Building Bazley's bound for ¹A₁, ³B₂ and ¹B₂ in Li₂H₂⁶⁺ (cis chain, R = 1.25 bohr)

Two electrons move in the continuum around fixed nuclei: H(1), Li(1), Li(2) and H(2) form a chain with bonds R, bond angles of 120° and a dihedral angle of 0°, where R = 1.25. In atomic units Ĥ = h₁ + h₂ + 1/r₁₂, with h = −∇²/2 − 1/r_H(1) − 3/r_Li(1) − 3/r_Li(2) − 1/r_H(2). Energies omit the nuclear repulsion, 2·3/1.25 + 9/1.25 + 2·3/2.165 + 1/2.5 ≈ 15.171. The point group is C2v, with H(1) at (0, −1.25, 0.81), Li(1) at (0, −0.63, −0.27), Li(2) at (0, 0.63, −0.27) and H(2) at (0, 1.25, 0.81). In each of the sectors ¹A₁ (totally symmetric), ³B₂ (transforming like y) and ¹B₂, the levels are E₀ ≤ E₁ ≤ …, with each multiplet counted once. Which configurations carry the lower bound on E₀?

Bounds are rounded outwards (lower ones down, upper ones up). Gaps and percentages come from the printed numbers.

The states of h below −1.61 are counted by the eigenvalues above 1 of its Birman–Schwinger kernel. Expanding that in 2024 Sturmians, with a bound on the rest, shows that eigenvalue number 28 is at most 0.975, so there are only 27: 11×a₁ + 7×b₂ + 6×b₁ + 3×a₂. Gaussian orbitals |i⟩ approximate those, and 3×a₁ + b₁ + 2×b₂ + a₂ more, marked °, allow for correlation. Bounds on their residuals prove h ≥ Σ eᵢ|i⟩⟨i| − 1.61(1 − P), where P projects on all 34. These are the main ones used below, with their radius about the centre of charge, their mean inverse distance from each kind of centre (which shows where they sit) and their e:

orbital | √⟨r²⟩ | ⟨1/r_H(1)⟩ | ⟨1/r_Li(1)⟩ | e
1a₁ | 0.793 | 0.63 | 1.89 | −8.640
1b₂ | 0.895 | 0.65 | 2.02 | −7.583
2a₁ | 1.28 | 0.82 | 0.87 | −4.664
2b₂ | 1.6 | 1.01 | 0.77 | −3.912
3a₁ | 1.5 | 0.67 | 0.89 | −3.869
4a₁ | 1.5 | 0.51 | 0.93 | −3.609
3b₂ | 1.9 | 0.48 | 0.74 | −3.073
7a₁ | 2.2 | 0.64 | 0.61 | −2.323
8a₁ | 2.9 | 0.43 | 0.47 | −2.122
9a₁ | 2.9 | 0.36 | 0.50 | −1.992
13a₁° | 2.0 | 0.54 | 1.23 | −1.082
14a₁° | 2.0 | 0.57 | 1.54 | −0.824
9b₂° | 2.1 | 0.53 | 1.36 | −0.519

Without repulsion a configuration has its bare energy, the sum of its e. A state with an electron outside P is only known to lie above −8.640 − 1.61 = −10.250, a ceiling on every bound from these orbitals. Bazley's projection restores part of the repulsion: by Cauchy–Schwarz, 1/r₁₂ is at least the operator that is (Q r₁₂ Q)⁻¹ on a set Q of configurations and 0 elsewhere, so that replacement lowers every level. A bound is set either by an eigenvalue of the matrix inside Q or by something left outside. Q starts from the lowest configuration. Each later step adds the lowest one outside if that holds the bound down, and otherwise the one that gains most at that step. The first few give a certificate: with their bare energies D on a diagonal and a rounded matrix M ≥ Q r₁₂ Q, completing squares in D + M⁻¹ − x leaves as many negative ones as there are eigenvalues below x. That is done with the exact M⁻¹ and shown rounded, without terms under 0.0005, and rounding M and x can leave it a little below the table's row for the same configurations. The conclusions use each table's last row, and not these short certificates.

¹A₁ has 14·15/2 (a₁⊗a₁) + 9·10/2 (b₂⊗b₂) + 7·8/2 (b₁⊗b₁) + 4·5/2 (a₂⊗a₂) = 188 configurations. From above, 256 correlated Gaussians give −16.0267, which leaves 1.2533 to recover from bare (1a₁)².

added to Q | its bare energy | bound set by | E₀ ≥ | recovered
(1a₁)² | −8.640 − 8.640 = −17.280 | Q's matrix | −16.246 | 82.5%
(1b₂)² | −7.583 − 7.583 = −15.166 | Q's matrix | −16.186 | 87.3%
1a₁ 3a₁ | −8.640 − 3.869 = −12.509 | Q's matrix | −16.170 | 88.6%
1a₁ 4a₁ | −8.640 − 3.609 = −12.249 | Q's matrix | −16.165 | 89.0%
1a₁ 14a₁° | −8.640 − 0.824 = −9.464 | Q's matrix | −16.159 | 89.4%
1a₁ 8a₁ | −8.640 − 2.122 = −10.762 | Q's matrix | −16.153 | 89.9%
1a₁ 13a₁° | −8.640 − 1.082 = −9.722 | Q's matrix | −16.150 | 90.2%
all 188 |  | Q's matrix | −16.097 | 94.4%

For the first three, with x = −16.171:

rows of M | rows of M⁻¹, to four decimals | diagonal of D + M⁻¹ − x
0.967  −0.329  0.191 | 1.1682  0.3354  −0.1009 | 0.0592
−0.329  1.083  −0.209 | 0.3354  1.0449  0.1018 | 2.0499
0.191  −0.209  1.516 | −0.1009  0.1018  0.6864 | 4.3484

The quadratic form is about 4.348(v₃ − 0.023v₁ + 0.023v₂)² + 2.048(v₂ + 0.165v₁)² + 0.0011v₁². Outside Q nothing is below 1a₁ 2a₁ at −13.304, so E₀ ≥ −16.171, against the table's −16.170.

³B₂ has 14·9 (a₁⊗b₂) + 7·4 (b₁⊗a₂) = 154 configurations. From above, 256 correlated Gaussians give −15.4019, which leaves 0.8211 to recover from bare 1a₁ 1b₂.

added to Q | its bare energy | bound set by | E₀ ≥ | recovered
1a₁ 1b₂ | −8.640 − 7.583 = −16.223 | Q's matrix | −15.488 | 89.5%
1b₂ 3a₁ | −7.583 − 3.869 = −11.452 | Q's matrix | −15.468 | 91.9%
1b₂ 13a₁° | −7.583 − 1.082 = −8.665 | Q's matrix | −15.463 | 92.6%
1b₂ 8a₁ | −7.583 − 2.122 = −9.705 | Q's matrix | −15.458 | 93.2%
1b₂ 7a₁ | −7.583 − 2.323 = −9.906 | Q's matrix | −15.454 | 93.7%
1a₁ 2b₂ | −8.640 − 3.912 = −12.552 | Q's matrix | −15.451 | 94.0%
1a₁ 3b₂ | −8.640 − 3.073 = −11.713 | Q's matrix | −15.448 | 94.4%
all 154 |  | Q's matrix | −15.432 | 96.3%

For the first three, with x = −15.465:

rows of M | rows of M⁻¹, to four decimals | diagonal of D + M⁻¹ − x
1.361  −0.265  −0.101 | 0.7632  0.1261  0.0524 | 0.0052
−0.265  1.665  −0.146 | 0.1261  0.6257  0.0572 | 4.6387
−0.101  −0.146  1.821 | 0.0524  0.0572  0.5566 | 7.3566

The quadratic form is about 7.357(v₃ + 0.007v₁ + 0.008v₂)² + 4.638(v₂ + 0.027v₁)² + 0.0014v₁². Outside Q nothing is below 1a₁ 2b₂ at −12.552, so E₀ ≥ −15.465, against the table's −15.463.

¹B₂ has 14·9 (a₁⊗b₂) + 7·4 (b₁⊗a₂) = 154 configurations. From above, 256 correlated Gaussians give −14.4130, which leaves 1.8100 to recover from bare 1a₁ 1b₂.

added to Q | its bare energy | bound set by | E₀ ≥ | recovered
1a₁ 1b₂ | −8.640 − 7.583 = −16.223 | Q's matrix | −14.799 | 78.7%
1b₂ 4a₁ | −7.583 − 3.609 = −11.192 | Q's matrix | −14.770 | 80.3%
1a₁ 2b₂ | −8.640 − 3.912 = −12.552 | Q's matrix | −14.753 | 81.2%
1a₁ 3b₂ | −8.640 − 3.073 = −11.713 | Q's matrix | −14.736 | 82.2%
1a₁ 9b₂° | −8.640 − 0.519 = −9.159 | Q's matrix | −14.725 | 82.8%
1b₂ 14a₁° | −7.583 − 0.824 = −8.407 | Q's matrix | −14.712 | 83.5%
1b₂ 9a₁ | −7.583 − 1.992 = −9.575 | Q's matrix | −14.699 | 84.2%
all 154 |  | Q's matrix | −14.596 | 89.9%

For the first three, with x = −14.755:

rows of M | rows of M⁻¹, to four decimals | diagonal of D + M⁻¹ − x
0.703  −0.160  −0.133 | 1.4790  0.1529  0.1147 | 0.0110
−0.160  1.563  −0.021 | 0.1529  0.6557  0.0196 | 4.2187
−0.133  −0.021  1.743 | 0.1147  0.0196  0.5827 | 2.7857

The quadratic form is about 4.219(v₂ + 0.036v₁ + 0.005v₃)² + 2.786(v₃ + 0.041v₁)² + 0.0008v₁². Outside Q nothing is below 1b₂ 2a₁ at −12.247, so E₀ ≥ −14.755, against the table's −14.753.

Taking out of the full Q every configuration with an orbital of one symmetry lowers the bounds by:

orbitals | ¹A₁ | ³B₂ | ¹B₂
a₁ | 1.183 (to bare (1a₁)²) | 0.791 (to bare 1a₁ 1b₂) | 1.627 (to bare 1a₁ 1b₂)
b₂ | 0.072 | 0.791 (to bare 1a₁ 1b₂) | 1.627 (to bare 1a₁ 1b₂)
b₁ | 0.011 | 0.001 | 0.020
a₂ | 0.002 | 0.001 | 0.020

The full bounds took 22 s. In the vector that attains each (uncertified), the slack comes from the projected repulsion and from replacing h by e. Those two parts reach from the unrounded bound up to that vector's own true energy, and so need not add up to the gap to the Gaussians' upper bound. That gap is also given relative to the ionization energy (the ion's ground energy, from a separate trial function, less this level's upper bound: −8.632 + 16.026 = 7.394 for ¹A₁, −8.632 + 15.401 = 6.769 for ³B₂, −8.632 + 14.413 = 5.781 for ¹B₂).

sector | leading weights | true − projected repulsion | ⟨h₁ + h₂⟩ − bare | gap
¹A₁ | (1a₁)² 0.957, (1b₂)² 0.038, 1a₁ 3a₁ 0.0014 | 1.1449 − 1.0822 = 0.0627 | 0.0172 | 0.0703 (0.95%)
³B₂ | 1a₁ 1b₂ 0.998, 1b₂ 3a₁ 0.00097, 1a₁ 2b₂ 0.00020 | 0.7927 − 0.7817 = 0.0110 | 0.0197 | 0.0301 (0.44%)
¹B₂ | 1a₁ 1b₂ 0.987, 1a₁ 2b₂ 0.0038, 1b₂ 4a₁ 0.0030 | 1.7523 − 1.5628 = 0.1895 | 0.0219 | 0.1830 (3.2%)